22 + 7 unequal charges on the sphere S² with the Riesz repulsion 1/r²

29 classical particles lie on the unit sphere in ℝ³: 22 of kind A with charge q = 1 and 7 of kind B with charge q = 2. A pair at chord distance r has the energy qq′ times 1/r². Enclose the lowest total energy E₀.

Bounds are rounded outwards (lower ones down, upper ones up). Unless stated otherwise, gaps come from the printed bounds, and shares of the gap are rounded so that they add up.

With t = x·y = 1 − r²/2, two unit charges have f(t) = 1/(2 − 2t). The zonal polynomials of S² are P₁ = t, P₂ = (3t² − 1)/2, P₃ = (5t³ − 3t)/2, P₄ = (35t⁴ − 30t² + 3)/8, … By the addition theorem, Σ_ij z_i z_j P_k(t_ij) ≥ 0 for any weights z.

First take z = q. Then any h = Σ c_k P_k ≤ f with c₁, c₂, … ≥ 0 gives E₀ ≥ [1296c₀ − 50h(1)]/2, as Σq = 36 and Σq² = 50. That is the Delsarte–Yudin problem for M = 648/25 ≈ 25.92 equal particles. If their low multipoles vanished, a particle's partners would have Σ t^j = M⟨t^j⟩ − 1, with the uniform average ⟨t^j⟩, that is −1, 7.64, −1, 4.184, −1, 2.7029, … The best h of degree m touches f at the nodes t of their Gauss or Radau rule, with weights w, and proves 25 Σ w f. The table skips some m, and uses the unrounded t and w.
m | t (w) | f(t) | lower bound
1 | −0.040 (24.92) | 0.4807 | 299
2 | −1 (6.2), 0.278 (18.72) | 0.2500, 0.6921 | 362
3 | −0.598 (12.34), 0.507 (12.58) | 0.3129, 1.013 | 415.3
4 | −1 (2.72), −0.329 (12.58), 0.608 (9.62) | 0.2500, 0.3763, 1.276 | 442.4
5 | −0.790 (6.71), −0.066 (10.82), 0.679 (7.39) | 0.2793, 0.4690, 1.557 | 461.3
8 | −1 (0.5), −0.835 (3.93), −0.398 (7.1), 0.196 (7.81), 0.730 (5.58) | 0.2500, 0.2725, 0.3576, 0.6220, 1.854 | 473.48

A single h touches f at the same t for all pairs, whatever their charges. Instead give pairs of the kinds a and b their own h_ab = c_ab + Σ G_k[a, b] P_k ≤ f. If the matrices G_k are positive semidefinite, each multipole term T_k = ½ Σ_ij q_i q_j G_k[a_i, a_j] P_k(t_ij) is nonnegative, and E is a constant plus Σ_pairs qq′(f − h_ab) + Σ T_k. A certificate of degree 4, checked in interval arithmetic, is
h_AA = 0.8279 + 1.181 P₁ + 0.955 P₂ + 0.623 P₃ + 0.271 P₄
h_AB = 0.8149 + 1.101 P₁ + 0.846 P₂ + 0.504 P₃ + 0.194 P₄
h_BB = 0.7979 + 1.027 P₁ + 0.75 P₂ + 0.41 P₃ + 0.139 P₄
The G_k pass an exact positivity test, with determinants 0.00069, 0.00053, 0.0014, 3.3×10⁻⁵. The constant is qq′c_ab for each pair, less ½q² Σ_k G_k[a, a] for each particle:
E₀ ≥ 231 × 0.8279 + 308 × 0.8149 + 84 × 0.7979 − 11 × 3.03 − 14 × 2.326 = 443.3637.

Semidefinite programs give the best certificates. The middle columns are the dual optimum's nearest shell with at least 0.05 partners, as t (partners), and are uncertified.
degree | A around A | A around B | B around B | lower bound | seconds
1 | −0.018 (21) | −0.047 (22) | −0.076 (6) | 299 | 0.05
2 | 0.307 (16.2) | 0.268 (15.8) | 0.227 (4.92) | 363 | 0.07
4 | 0.648 (8.54) | 0.594 (7.62) | 0.535 (2.95) | 444.0 | 0.1
6 | 0.763 (5.16) | 0.694 (5.33) | 0.612 (2.01) | 473.73 | 0.2
9 | 0.792 (3.37) | 0.723 (6.43) | 0.626 (0.18) | 480.42 | 0.2
15 | 0.793 (3.26) | 0.726 (6.46) | 0.155 (3.82) | 480.72 | 0.5
24 | 0.793 (3.27) | 0.726 (6.44) | 0.155 (3.79) | 480.73 | 0.9

The best of 800 numerical descents (point group C1) has its nearest pairs in these ranges (up to four in a row).
pairs | t (partners) | energy of all such pairs
A around A | 0.82 to −0.98 (21) | 208.174
A around B | 0.75 to 0.65 (3.86), 0.4 to 0.12 (5.14), −0.01 to −0.99 (13) | 205.904
B around B | 0.66 to 0.63 (2.29), 0.15 to 0.0006 (1.71), −0.16 (0.57), −0.35 (0.29) | 67.925
So 480.73 ≤ E₀ ≤ 482.01. Relative to the upper bound, the gap is 1.8% with a single h of degree 8, and with matrices 38% at degree 1, 25% at 2, 7.9% at 4, 1.7% at 6, 0.33% at 9, 0.27% at 15 and 0.27% at 24.

From unrounded values, the last gap comes from f − h on AA pairs (30%), T₁ (18%), T₉ (7%), f − h on AB pairs (7%) and other terms, each no larger (38% in all). In the degree-24 certificate, the top eigenvectors of G₁, G₂, …, times the charges, weight a B 1.77, 1.64, 1.5, 1.32, 1.11, 0.86, 0.52, 0.01 times as much as an A, against the charge ratio 2.